Electrons at fillings 1/5, 2/5 and 2/3 of the n = 3 Landau level, between two metal gates

Spin-polarized electrons on the infinite plane are confined to the n = 3 Landau level, with ν particles per flux quantum. Lengths are in magnetic lengths ℓ, and energies in e²/ℓ. Metal planes lie at distance 6 on both sides. The pair potential is v(r) = Σⱼ (−1)ʲ/√(r² + 144j²), summed over all integers j, with transform v̂(k) = 2π tanh(6k)/k. The level's form factor is F = 1 − (3/2)x + (3/8)x² − (1/48)x³, with x = k². We bound ε, the least interaction energy per particle less the uniform mean field, in this projected model.

Bounds are rounded outwards: lower ones and their terms down, and upper ones (the trial states' energies) up. Gaps and percentages come from the printed numbers.

The guiding centres Rⱼ have a structure factor s = ⟨|Σⱼ exp(ik·Rⱼ)|²⟩/N ≥ 0, averaged over angles and without the mean density's peak. Write x = k² and [f] = ∫s f exp(−x/2) dx. A particle has on average aₘ = 2ν − 2(−1)ᵐ + [Lₘ] ≥ 0 partners of relative angular momentum m, with Laguerre's Lₘ(x). The statistics make aₘ = 0 for even m. Pairs of holes can't be negative in number either, so aₘ ≥ 8 − 4/ν for odd m. With U = (1 − (3/2)x + (3/8)x² − (1/48)x³)² v̂/(4π), ε = ε₀ + [U]/2, where ε₀ = −½∫U exp(−x/2) dx = −0.30535, rounded down. Since s ≥ 0, any W ≤ U has [W] ≤ [U]. A certificate is a W whose moment the constraints bound from below. Interval arithmetic proves each inequality for all x > 0.

Those are the pair constraints. For three-fermion operators O, ⟨O†O + OO†⟩ ≥ 0 gives matrix conditions on the same unknowns. T2 is for a pair with odd m and a hole with angular momentum j about it, up to some m + j. Its diagonal is aₘ/4 + [ψ] ≥ 1, where ψ = 2(i!/(i + l)!) xˡ Lᵢ⁽ˡ⁾(x)² exp(−x/2), i = min(m, j) and l = |m − j|. T1 is for three particles, up to some total angular momentum, and starts with 3a₁ + a₃ ≥ 16 − 16/(3ν).

ν = 1/5.
W = 0.0674L₀ + 0.0299L₂ + 0.0076L₃ + 0.0327L₄ + 0.0172L₅ + 0.0482L₆ + 0.01L₇ = 0.213 − 0.6586x + 1.3539x²/2 − 1.6244x³/6 + 1.1917x⁴/24 − 0.5164x⁵/120 + 0.1182x⁶/720 − 0.01x⁷/5040 ≤ U

x | 0.5 | 0.9 | 2 | 4.1 | 7 | 9.9 | 15
U | 0.0823 | 0.0020 | 0.1571 | 0.0197 | 0.5651 | 1.149 | 7.141
W | 0.0221 | 0.0013 | 0.1047 | 0.0196 | 0.4854 | 1.148 | 5.775

So [W] = 0.2868 − 0.426ν + 0.0076a₃ + 0.0172a₅ + 0.01a₇, and ε ≥ −0.30535 + 0.10080 = −0.20455.

ν = 2/5. Use T2 for m = 5 and j = 4, with ψ = (2/5)x(5 − 10x + 5x² − (5/6)x³ + (1/24)x⁴)² exp(−x/2). The optimum with pair constraints alone violates it, with a₅/4 + [ψ] = 0.597.
W = 0.0449L₀ + 0.0277L₂ + 0.0214L₄ + 0.0073L₅ + 0.0404L₆ + 0.005L₇ + 0.0072ψ = 0.1467 − 0.4549x + 0.9401x²/2 − 1.1416x³/6 + 0.8389x⁴/24 − 0.3547x⁵/120 + 0.0754x⁶/720 − 0.005x⁷/5040 + 0.0072ψ ≤ U

x | 0.5 | 0.8 | 2 | 4.7 | 7 | 10.2 | 15
U | 0.0823 | 0.0005 | 0.1571 | 0.0012 | 0.5651 | 1.064 | 7.141
W | 0.0166 | −0.0004 | 0.0683 | 0.0007 | 0.5035 | 1.062 | 7.083

So [W] = 0.2514 − 0.2934ν + 0.0055a₅ + 0.005a₇ + 0.0072(a₅/4 + [ψ] − 1), and ε ≥ −0.30535 + 0.06702 = −0.23833.

ν = 2/3. Use T2 for m = 3 and j = 0, with ψ = (1/3)x³ exp(−x/2). The optimum with pair constraints alone violates it, with a₃/4 + [ψ] = 0.832.
W = 0.0484L₀ + 0.0289L₂ + 0.000425L₃ + 0.0235L₄ + 0.0079L₅ + 0.0421L₆ + 0.0067L₇ + 0.0017ψ = 0.157925 − 0.492075x + 1.022375x²/2 − 1.249925x³/6 + 0.929x⁴/24 − 0.4012x⁵/120 + 0.089x⁶/720 − 0.0067x⁷/5040 + 0.0017ψ ≤ U

x | 0.5 | 0.8 | 2 | 4.8 | 7 | 10.9 | 15
U | 0.0823 | 0.0005 | 0.1571 | 0.0042 | 0.5651 | 0.7491 | 7.141
W | 0.0160 | −0.0002 | 0.0737 | 0.0036 | 0.5087 | 0.7435 | 6.351

So [W] ≥ 0.07608 + 0.0079(a₅ − 2) + 0.0067(a₇ − 2) + 0.0017(a₃/4 + [ψ] − 1), and ε ≥ −0.30535 + 0.03804 = −0.26731.

Upper bounds come from Hartree–Fock states. Uniform occupation gives νε₀, and each density wave adds its direct energy less its exchange. Laughlin's 1/p state has aₘ = 0 for m < p, so its energy is at most the largest that the constraints then allow.

State | ν = 1/5 | ν = 2/5 | ν = 2/3
uniform occupation | −0.0610 | −0.1221 | −0.2035
stripes | −0.1600 (period 7) | −0.2090 (period 7.2) | −0.2503 (period 7.1)
triangular Wigner crystal | −0.1557 | −0.1880 | −0.2376 (of holes)
triangular crystal of 2-particle bubbles | −0.1775 | −0.1910 | −0.2466 (of holes)
triangular crystal of 3-particle bubbles | −0.1512 | −0.2083 | −0.2539 (of holes)
triangular crystal of 4-particle bubbles | −0.1055 | −0.2109 | −0.2504 (of holes)
Laughlin fluid | 0.0680 (1/5) | – | –
triangular crystal of 5-particle bubbles | – | −0.2025 | −0.2405 (of holes)
domains of Laughlin's 1/3 and 2/3 | – | 0.0730 | −0.1583

Optimized lower bounds follow, first from the pair constraints up to a given m, and last with one group of them left out.

Constraints | ν = 1/5 | ν = 2/5 | ν = 2/3 | Time
s ≥ 0 alone | −0.3054 | −0.3054 | −0.3054 | –
m ≤ 1 | −0.3054 | −0.3054 | −0.3054 | 0.1 s
m ≤ 3 | −0.3054 | −0.3054 | −0.3054 | 0.1 s
m ≤ 5 | −0.3054 | −0.3054 | −0.3054 | 0.2 s
m ≤ 7 | −0.2045 | −0.2391 | −0.2672 | 0.4 s
m ≤ 11 | −0.1942 | −0.2383 | −0.2663 | 0.2 s
m ≤ 15 | −0.1940 | −0.2383 | −0.2662 | 0.5 s
m ≤ 19 | −0.1939 | −0.2383 | −0.2662 | 0.3 s
pairs and T1 to 15 | −0.1939 | −0.2329 | −0.2662 | 0.5 s
pairs and T2 to 4 | −0.1939 | −0.2383 | −0.2658 | 0.3 s
pairs and T2 to 10 | −0.1937 | −0.2298 | −0.2630 | 0.8 s
pairs and T1 to 15 and T2 to 16 | −0.1931 | −0.2278 | −0.2622 | 2.3 s
m ≤ 19 without the statistics' zeros | −0.1941 | −0.2383 | −0.2664 | –
m ≤ 19 without aₘ ≥ 0 | −0.2217 | −0.2426 | −0.2662 | –
m ≤ 19 without hole pairs | – | – | −0.2705 | –

With gaps relative to the best trial state's gain over uniform occupation:
At ν = 1/5, −0.1931 ≤ ε ≤ −0.1775 (13%); T1 and T2 close 4.9% of the gap that pairs leave.
At ν = 2/5, −0.2278 ≤ ε ≤ −0.2109 (19%); T1 and T2 close 38% of the gap that pairs leave.
At ν = 2/3, −0.2622 ≤ ε ≤ −0.2539 (16%); T1 and T2 close 33% of the gap that pairs leave.

The first amplitudes at the relaxations' optima are uncertified, and 0 means under 0.0005.

m | 1 | 3 | 5 | 7
pseudopotential Vₘ | 0.218 | 0.184 | 0.163 | 0.128
ν = 1/5: aₘ with pair constraints | 0.68 | 0 | 0 | 0
with T1 and T2 | 0.68 | 0 | 0 | 0
in the best trial state | 1.00 | 0.005 | 0.04 | 0.20
ν = 2/5: aₘ with pair constraints | 2.04 | 0.84 | 0 | 0
with T1 and T2 | 1.77 | 0.99 | 0.55 | 0.31
in the best trial state | 1.82 | 1.04 | 0.90 | 1.04
ν = 2/3: aₘ with pair constraints | 3.00 | 2.00 | 2.00 | 2.00
with T1 and T2 | 2.78 | 2.30 | 2.08 | 2.00
in the best trial state | 2.75 | 2.30 | 2.23 | 2.47